Sharing out the kinetic energy in Li₄H₄¹⁵⁺ as a piece of the diamond lattice

Nuclei 1–8, of charges 3, 1, 1, 3, 3, 1, 1, 3, are fixed at (0,1,3), (1,0,2), (1,2,0), (2,1,1), (3,2,2), (4,1,3), (4,3,1) and (5,2,0), in units of 0.5/√3. An electron in ℝ³, at distances r₁, …, r₈ from them, has H = −½Δ − 3/r₁ − 1/r₂ − 1/r₃ − 3/r₄ − 3/r₅ − 1/r₆ − 1/r₇ − 3/r₈ in atomic units. How well do fragments of fewer than 8 nuclei bound its ground energy E from below?

Bounds are rounded outwards (lower ones down, upper ones up). Gaps, and the percentages of them closed, come from the printed bounds.

The point group Ci makes the sites within {1,8}, {2,7}, {3,6} and {4,5} equivalent. The distances are
site | to 1 | to 2 | to 3 | to 4 | to 5 | to 6 | to 7 | to 8
1 | 0 | 0.5 | 0.957 | 0.816 | 0.957 | 1.15 | 1.41 | 1.71
2 | 0.5 | 0 | 0.816 | 0.5 | 0.816 | 0.957 | 1.26 | 1.41
3 | 0.957 | 0.816 | 0 | 0.5 | 0.816 | 1.26 | 0.957 | 1.15
4 | 0.816 | 0.5 | 0.5 | 0 | 0.5 | 0.816 | 0.816 | 0.957

If H is an average of Hamiltonians with charges on fewer sites, E is at least the average of their ground energies, since H's ground state is a trial state for each of these fragments. If each fragment's weight is shared among its images under Ci, it's enough to match the total charges 6 on {1,8}, 2 on {2,7}, 2 on {3,6} and 6 on {4,5}. Single atoms do best with charge 16 each and the weights 3/8, 1/8, 1/8 and 3/8, which gives E ≥ −128. For more sites, a search with linear programs picks weights, and charges in steps of 1. Beyond pairs it skips some sets of sites, favouring the most spread out. Pairs are certified in spheroidal coordinates, larger fragments by Birman–Schwinger.

With nearest-neighbour pairs:
−½Δ − 10/r₁ − 3/r₂ (sites 0.5 apart) ≥ −56.04, weight 2/5
−½Δ − 10/r₁ − 4/r₂ ≥ −58.08, weight 1/5
−½Δ − 10/r₃ − 10/r₄ (sites 0.5 apart) ≥ −72.45, weight 1/5
−½Δ − 10/r₄ − 10/r₅ (sites 0.5 apart) ≥ −72.45, weight 1/5
The charges add up: (2/5)(10) + (1/5)(10) = 6 on {1,8}; (2/5)(3) + (1/5)(4) = 2 on {2,7}; (1/5)(10) = 2 on {3,6}; (1/5)(10) + (1/5)(20) = 6 on {4,5}. So E ≥ −(2/5)(56.04) − (1/5)(58.08) − (1/5)(72.45) − (1/5)(72.45) ≥ −63.02.

With all pairs:
−½Δ − 8/r₁ − 8/r₅ (sites 0.957 apart) ≥ −40.58, weight 3/4
−½Δ − 8/r₂ − 8/r₇ (sites 1.26 apart) ≥ −38.40, weight 1/8
−½Δ − 8/r₃ − 8/r₆ (sites 1.26 apart) ≥ −38.40, weight 1/8
The charges add up: (3/4)(8) = 6 on {1,8}; (1/8)(16) = 2 on {2,7}; (1/8)(16) = 2 on {3,6}; (3/4)(8) = 6 on {4,5}. So E ≥ −(3/4)(40.58) − (1/8)(38.40) − (1/8)(38.40) ≥ −40.04.

With triples:
−½Δ − 5/r₁ − 5/r₃ − 5/r₅ (sites 0.957, 0.957, 0.816 apart) ≥ −25.52, weight 2/35
−½Δ − 6/r₁ − 6/r₃ − 6/r₅ ≥ −33.05, weight 2/7
−½Δ − 6/r₁ − 5/r₄ − 5/r₅ (sites 0.816, 0.957, 0.5 apart) ≥ −32.21, weight 1/7
−½Δ − 5/r₁ − 5/r₄ − 5/r₇ (sites 0.816, 1.41, 0.816 apart) ≥ −25.37, weight 2/5
−½Δ − 5/r₁ − 5/r₄ − 5/r₈ (sites 0.816, 1.71, 0.957 apart) ≥ −24.32, weight 4/35
The charges add up: (2/35)(5) + (2/7)(6) + (1/7)(6) + (2/5)(5) + (4/35)(10) = 6 on {1,8}; (2/5)(5) = 2 on {2,7}; (2/35)(5) + (2/7)(6) = 2 on {3,6}; (2/35)(5) + (2/7)(6) + (1/7)(10) + (2/5)(5) + (4/35)(5) = 6 on {4,5}. So E ≥ −(2/35)(25.52) − (2/7)(33.05) − (1/7)(32.21) − (2/5)(25.37) − (4/35)(24.32) ≥ −28.43.

With quadruples:
−½Δ − 4/r₁ − 4/r₄ − 3/r₅ − 3/r₆ (sites 0.816, 0.957, 1.15, 0.5, 0.816, 0.5 apart) ≥ −24.25, weight 2/13
−½Δ − 5/r₁ − 4/r₄ − 3/r₅ − 4/r₇ (sites 0.816, 0.957, 1.41, 0.5, 0.816, 0.5 apart) ≥ −27.11, weight 3/26
−½Δ − 4/r₁ − 3/r₄ − 3/r₅ − 4/r₈ (sites 0.816, 0.957, 1.71, 0.5, 0.957, 0.816 apart) ≥ −20.82, weight 5/52
−½Δ − 5/r₁ − 4/r₄ − 4/r₅ − 5/r₈ ≥ −29.44, weight 1/4
−½Δ − 4/r₁ − 4/r₄ − 4/r₆ − 4/r₇ (sites 0.816, 1.15, 1.41, 0.816, 0.816, 0.816 apart) ≥ −24.20, weight 5/13
The charges add up: (2/13)(4) + (3/26)(5) + (5/52)(8) + (1/4)(10) + (5/13)(4) = 6 on {1,8}; (3/26)(4) + (5/13)(4) = 2 on {2,7}; (2/13)(3) + (5/13)(4) = 2 on {3,6}; (2/13)(7) + (3/26)(7) + (5/52)(6) + (1/4)(8) + (5/13)(4) = 6 on {4,5}. So E ≥ −(2/13)(24.25) − (3/26)(27.11) − (5/52)(20.82) − (1/4)(29.44) − (5/13)(24.20) ≥ −25.53.

All 8 nuclei together, with 9 Sturmian shells each, give −24.631 ≤ E ≤ −24.532 in 2.4 s. Gaps are measured from −24.532.
fragments | site sets tried | lower | gap/(−E) | previous gap closed | added time
atoms | 4 | −128 | 422% | – | –
nearest-neighbour pairs | 4 | −63.02 | 157% | 63% | 0.5 s
all pairs | 16 | −40.04 | 63% | 60% | 0.6 s
triples | 16 | −28.43 | 16% | 75% | 31 s
quadruples | 12 | −25.53 | 4.1% | 74% | 41 s

By weight, the chosen pairs are 1.03 apart, against 0.897 over all 28 pairs. Searching again without one pair and its equivalents takes −40.04 to −40.92 for {1,5}, −40.26 for {3,6} and −40.17 for {2,7}. The pair bound lets each fragment choose its own state, with these uncertified moments:
state | ⟨−½Δ⟩ | ⟨1/r⟩ at 1,8 | ⟨1/r⟩ at 2,7 | ⟨1/r⟩ at 3,6 | ⟨1/r⟩ at 4,5
{1,5}, charges 8, 8 | 30.9 | 4.47 | – | – | 4.47
{2,7}, charges 8, 8 | 31.8 | – | 4.39 | – | –
{3,6}, charges 8, 8 | 31.8 | – | – | 4.39 | –
all 8 | 6.9 | 1.20 | 1.62 | 1.56 | 2.98
On average they pay 31.1 of kinetic energy for 71.1 of attraction, where the real state pays 6.9 for 31.4.